A band-filling lower bound for the attractive Hubbard model on the hexagonal close-packed lattice at n = 3/2

Spin-½ electrons move on an infinite three-dimensional lattice with sites A and B in each cell. Each cell's bonds, with the far end's cell offset in brackets, are of two types:
  α: A–B, B–A(1,0,0), B–A(0,1,0), B–A(0,0,1), B–A(1,0,1), B–A(0,1,1)
  β: A–A(1,0,0), B–B(1,0,0), A–A(0,1,0), B–B(0,1,0), A–A(1,−1,0), B–B(1,−1,0)
Each site has twelve bonds.

  H = −Σ_bonds t T_ij + Σ_sites U d_i,

with T_ij = Σ_σ (c†_iσ c_jσ + h.c.), n_i = n_i↑ + n_i↓ and d_i = n_i↑ n_i↓. Here t = 1 and U = −4. There are n = 3/2 electrons per site, or 3 per cell, and e is the ground-state energy per site. How well does Pauli's principle for the Hubbard operators bound e?

Bounds are rounded outwards (lower ones down, upper ones up). Gaps and percentages come from the printed numbers.

All sites are equivalent, so a ground state averaged over lattice symmetries and spin rotations has ⟨n_iσ⟩ = 3/4. Split c_σ into ξ_σ = c_σ(1 − n_−σ) and η_σ = c_σ n_−σ. Their mean anticommutators are 1/4 and 3/4, with no cross term. On a site Σ_σ η†η = 2d and ξ†η = 0, so for any μ and λ, H − μN is a quadratic form in (ξ, η). Each level ε of the hopping matrix gives it the block [[ε − μ, ε − λ], [ε − λ, ε − μ − 2]]. Since 0 ≤ A†A ≤ {A, A†} for any sum A of these operators, the matching block of occupations lies between 0 and diag(1/4, 3/4). Its least energy f is the sum of the negative eigenvalues of that diagonal matrix times the form's block. They solve E² − τE + D = 0, with τ the product's trace and D its determinant. With both spins,
  e ≥ 1.5μ + 2 avg f(ε),
where avg is the mean over the levels.

At wave vector k the levels solve ε² + (4 cos k₁ + 4 cos k₂ + 4 cos(k₁ − k₂))ε − 6 cos k₃ + 2 cos 2k₁ + 4 cos(k₁ + k₂) − 2 cos(k₁ + k₃) − 2 cos(k₁ − k₃) + 2 cos 2k₂ − 2 cos(k₂ + k₃) − 2 cos(k₂ − k₃) + 4 cos(2k₁ − k₂) − 2 cos(k₁ − k₂ + k₃) − 2 cos(k₁ − k₂ − k₃) + 4 cos(k₁ − 2k₂) + 2 cos(2k₁ − 2k₂) = 0. Let w sum the products of t over the walks of j steps from A to each site. By j:
    1: 1 on B(−1,0,−1), A(−1,0,0), B(−1,0,0), A(−1,1,0), B(0,−1,−1), A(0,−1,0), B(0,−1,0), B(0,0,−1), B, A(0,1,0), A(1,−1,0), A(1,0,0). Σw² = 12.
    2: 12 on A; 4 on 18 sites; 3 on A(0,0,−1), A(0,0,1); 2 on 18 sites; 1 on 18 sites. Σw² = 540.
    3: 48 on A; 45 on 12 sites; 24 on 6 sites; 18 on 20 sites; 15 on 12 sites; 12 on 6 sites; 9 on 12 sites; 6 on 18 sites; 5 on 6 sites; 3 on 36 sites; 2 on 6 sites; 1 on 18 sites. Σw² = 42240.
    4: 540 on A; 360 on 12 sites; 288 on 6 sites; 240 on A(0,0,−1), A(0,0,1); 204 on 18 sites; 158 on 12 sites; 148 on 6 sites; 96 on 12 sites; 80 on 12 sites; 72 on 6 sites; 64 on 6 sites; 58 on 12 sites; 52 on 24 sites; 48 on 6 sites; 32 on 12 sites; 24 on 12 sites; 18 on 24 sites; 16 on 12 sites; 15 on A(0,0,−2), A(0,0,2); 12 on 24 sites; 8 on 18 sites; 6 on 18 sites; 4 on 36 sites; 2 on 12 sites; 1 on 18 sites. Σw² = 4038300.
The moment M_j = avg ε^j is (−1)^j w at the start, and M_2j = Σw². These and longer walks give M_1 = 0, M_2 = 12, M_3 = −48, M_4 = 540, M_5 = −4320, M_6 = 42240, M_7 = −403200 and M_8 = 4038300.

A site's |t| add up to 12, so x = ε/12 lies in [−1, 1], and any polynomial p(x) ≤ f there gives a bound. It suffices that p ≤ 0, p ≤ τ and p² − τp + D ≥ 0, which exact root isolation confirms. The mean of x^j is M_j/12^j.
  μ = 0.6, λ = 1.5: τ = ε − 2.1, D = −0.0375ε − 0.129375, p = −8.75x² + 8.953x − 2.379, and 0.9 + 2(−2.379 − 8.75 × 1/12) gives e ≥ −5.3164.
  μ = 1.3, λ = 2: τ = ε − 2.8, D = −0.1125ε + 0.054375, p = −13.951x⁴ − 17.985x³ − 5.787x² + 12.006x − 2.801, and 1.95 + 2(−2.801 − 5.787 × 1/12 − 17.985 × (−1/36) − 13.951 × 5/192) gives e ≥ −4.3440.
  μ = 1.4, λ = 2.2: τ = ε − 2.9, D = −0.075ε − 0.015, p = −17.257x⁶ − 40.843x⁵ − 34.956x⁴ − 13.087x³ − 2.101x² + 11.858x − 2.912, and 2.1 + 2(−2.912 − 2.101 × 1/12 − 13.087 × (−1/36) − 34.956 × 5/192 − 40.843 × (−5/288) − 17.257 × 55/3888) gives e ≥ −4.2379.
For the last, with each entry rounded from its exact value:
ε | τ | D | roots | f | p
−12 | −14.900 | 0.885 | −14.840, −0.060 | −14.900 | −15.154
−9 | −11.900 | 0.660 | −11.844, −0.056 | −11.900 | −11.906
−6 | −8.900 | 0.435 | −8.851, −0.049 | −8.900 | −8.908
−3 | −5.900 | 0.210 | −5.864, −0.036 | −5.900 | −5.904
0 | −2.900 | −0.015 | −2.905, 0.005 | −2.905 | −2.912
3 | 0.100 | −0.240 | −0.442, 0.542 | −0.442 | −0.464
6 | 3.100 | −0.465 | −0.143, 3.243 | −0.143 | −2.875
9 | 6.100 | −0.690 | −0.111, 6.211 | −0.111 | −24.545
12 | 9.100 | −0.915 | −0.099, 9.199 | −0.099 | −99.298

Upper bounds come from trial states. Uncorrelated sites, filled at random so as to minimize just the on-site terms, have energy −3. A BCS state (on-site pair amplitudes up to 0.26) gives e ≤ −4.0315. Separate rods holding 5/9 of the bonds, in matrix-product states of bond dimension 50, give e ≤ −3.6803. A gap is the distance from a lower bound to −4.0315, relative to the energy −3 + 4.0315 = 1.0315 gained over the uncorrelated sites.

Higher degrees use longer walks:
highest degree allowed | μ | λ | lower bound | gap | seconds
2 | 0.6 | 1.5 | −5.3164 | 125% | 0.2
4 | 1.3 | 2 | −4.3440 | 30% | 0.2
6 | 1.4 | 2.2 | −4.2379 | 20% | 0.2
8 | 1.43 | 2.35 | −4.2314 | 19% | 0.2
12 | 1.39 | 2.29 | −4.2239 | 19% | 0.6
16 | 1.31 | 2.17 | −4.2129 | 18% | 0.7
24 | 1.29 | 2.17 | −4.2060 | 17% | 1

Bounding the two parts of H separately gives −1.7291 for the free band (at degree 24) and −3 for the on-site term, or −4.7291 together, a gap of 68%. The table's last row closes 75% of that. With λ = μ, so that no multiple of ξ†η = 0 is added to H − μ Σ c†c, degree 24 gives −4.3719 in place of −4.2060.

Anderson's bound instead spreads one cell of H − μN over equivalent terms of an operator h on the sites A011 B100 A101 B101 A111 A201, numbered from 1, and takes its lowest level over all particle numbers. Sites are named by position, so B100 is site B of cell (1,0,0). The best weights, at μ = 1.28, round to
  h = −3.99(T_23 + T_25 + T_34 + T_45)/4 − 2.01(T_26 + T_46)/2 − 0.25(T_13 + T_15)/2 − 1.94 T_35 − 3.81(T_36 + T_56)/2 + 0.07 d_1 − 3.44(d_2 + d_4)/2 − 2.88(d_3 + d_5)/2 − 1.75 d_6 − 0.07 n_1 + 0.39(n_2 + n_4)/2 − 2.06(n_3 + n_5)/2 − 0.82 n_6.
With 0, 1, 2, … electrons the lowest levels are about 0.00, −5.80, −12.03, −12.12, −12.98, −13.07, −13.110, −13.123, −13.144, −13.148, −13.147, −13.144, −13.120. The proved minimum gives e ≥ [−13.1485 + 1.28 × 3]/2 ≥ −4.6543. A separate certificate, not shown, has less rounded coefficients, and its own minimum over all particle numbers gives −4.6530.
Below, n varies, and new upper bounds are from mean-field states.
n | separate parts | degree 24 | cluster | upper bound
1 | −4.6535 | −3.9357 | −5.1316 | −3.6785
5/4 | −4.8051 | −4.1432 | −4.9625 | −3.9107
3/2 | −4.7291 | −4.2060 | −4.6530 | −4.0315
7/4 | −4.4488 | −4.1513 | −4.3298 | −4.0561
The cluster never beats the degree-24 bound here.

Result: −4.2060 ≤ e ≤ −4.0315, a gap of 17%. The lower bound comes from band filling at degree 24, by a separate certificate that is not shown.